Gap of a valence-bond solid of spin 3/2

An infinite chain repeats the sites A, B, of spins 3/2, 3/2. H = Σhᵢ has P(3) on AB and 2P(2) + 2P(3) on BA, where P(J) projects two neighbours on total spin J. Bound the bulk gap Δ.

All bounds are rounded outwards (lower ones down, upper ones up). The percentage width comes from the printed bounds, as does the percentage after “at least”, which is rounded down.

The ground state Ω has n = 1, 2 spin-½ singlets on AB, BA, which caps J at 2, 1, and is unique by the AKLT argument. With x = Sᵢ·Sᵢ₊₁:
AB: J = 0, 1, 2, 3 has x = −15/4, −11/4, −3/4, 9/4, so h = (4x + 15)(4x + 11)(4x + 3)/5760
BA: J = 0, 1, 2, 3 has x = −15/4, −11/4, −3/4, 9/4, so h = −(4x + 15)(4x + 11)(x − 3)/180

Upper bounds. The single mode ΣuᵢSᵢᶻΩ is orthogonal to Ω. Sᵢᶻ raises a bond's total spin J by at most 1, so the bond costs K|uᵢ − uᵢ₊₁|², with K the product of the top J's probability, the mean squared matrix element and the first penalty. Correlations are ⟨SᵢᶻSⱼᶻ⟩ = (Sᵢ+1)(Sⱼ+1)/3 times −n/(n+2) for each bond between.
bond | J: probability | squared element | K | −n/(n+2)
AB | 0: 1/6, 1: 5/12, 2: 5/12 | 2 → 3: 7/20 | 7/48 | −1/3
BA | 0: 3/8, 1: 5/8 | 1 → 2: 2/3 | 5/6 | −1/2
For uᵢ = (−1)ⁱ a cell has energy 47/12 and squared norm 25/3, so Δ ≤ 47/100. Optimizing a plane wave that alters Ω's matrix-product tensors on 1, 2, 3, 4 sites (7, 30, 94, 386 parameters, 0.7 s) gives Δ ≤ 0.326, 0.2938, 0.2921, 0.2919 at a phase per cell of 0. On 3 sites, waves with Sᶻ = 0, 1, 2 give 0.2921, 0.2921, 0.717.

On three sites the penalized spins of the two bonds overlap by 6j symbols. The lowest sectors of h₁ + h₂ with several states in which both bonds can be penalized:
sites | total spin | bond spins | overlaps | least nonzero level
ABA | 3/2 | 3 × 2,3 | [[√35/20,1/20]] | (E − 2)(50E² − 150E + 91) = 0, E = (15 − √43)/10
ABA | 5/2 | 3 × 2,3 | [[√10/5,1/5]] | (E − 2)(25E² − 75E + 28) = 0, E = (15 − √113)/10
ABA | 7/2 | 3 × 2,3 | [[√3/2,1/2]] | 2
BAB has the same least levels as ABA.
Over all sectors, listed or not, the nonzero levels are at least 0.4369 on ABA and BAB. As H² ≥ Σ(hᵢ + hᵢ₊₁)² − Σhᵢ², and h² is at most its largest weight times h, H² ≥ γH holds with γ, set by BA, equal to 0.4369 + 0.4369 − 2, which is not positive.

A short certificate, checked exactly:
on ABAB, 0.5{h₁,h₂} + {h₁,h₃} + 0.5{h₂,h₃} + 0.2P₁(3) + 2P₂(2) + 2.4P₂(3) + 0.2P₃(3) ≥ 0
on BABA, 0.5{h₁,h₂} + {h₁,h₃} + 0.5{h₂,h₃} + 0.8P₁(2) + 0.6P₁(3) + 0.45P₂(3) + 0.9P₃(2) + 0.7P₃(3) ≥ 0
More distant products are ≥ 0, so adding the translates gives H² ≥ 0.15H, and Δ ≥ 0.15.

Lower bounds. Let εₘ be the least nonzero level of m consecutive terms with open ends. Terms more than 1 apart commute, so their products are ≥ 0, and ‖h‖ ≤ 2. Squaring the block and adding its translates, as Knabe did, then gives Δ ≥ (mεₘ − 2)/(m − 1), which no length below makes positive. Gosset and Mozgunov's weights j(m + 1 − j) on the terms give (28/27)(ε₆ − 3/14) at m = 6. More flexibly, a semidefinite program makes Σᵢⱼhᵢhⱼ/(m − |i − j|) − γΣhᵢ/m + Y⊗1 − 1⊗Y ≥ 0 on the block, where Y acts on the excited states of m − 1 terms, within each total spin. Over all translates Y cancels and only distant products are missing, so H² ≥ γH and Δ ≥ γ.
m | largest matrix | εₘ ≥ | its total spin and sites | Gosset–Mozgunov | unknowns in Y | γ | seconds
2 | 4 | 0.4369 | 5/2, ABA | none | 3 | fails (≈ −0.44) | 0.03
3 | 11 | 0.3956 | 1, BABA | none | 34 | 0.186 | 0.1
4 | 36 | 0.3577 | 5/2, ABABA | none | 371 | 0.2847 | 0.4
5 | 120 | 0.3479 | 2, BABABA | 0.0680 | 4316 | 0.2902 | 19
6 | 426 | 0.3323 | 5/2, ABABABA | 0.122 | – | not run | 1

What mattered at m = 4. Each version of that inequality is limited by a worst block state (uncertified), whose products at distance 0, 1, … add up to about the best γ, in units of its energy. With Y = 0 it has 17, 33, 33, 17% of its energy on successive terms (averaged over degenerate states), whereas Y forces equal shares, on average over where the block starts.
version | % of its energy in the leading parts of h | products by distance | γ
Y = 0 | AB(3): 68, BA(2): 31, BA(3): 1 | 1.318, −1.347, 0.129, 0.001 | 0.100
no products beyond distance 1 | AB(3): 67, BA(2): 31, BA(3): 2 | 1.335, −1.348 | none
full | AB(3): 71, BA(2): 28, BA(3): 1 | 1.286, −1.137, 0.132, 0.003 | 0.2847

So 0.2902 ≤ Δ ≤ 0.2919, a width of 0.58% of the upper bound. The bound from the best explicit u above is too high by at least 61%.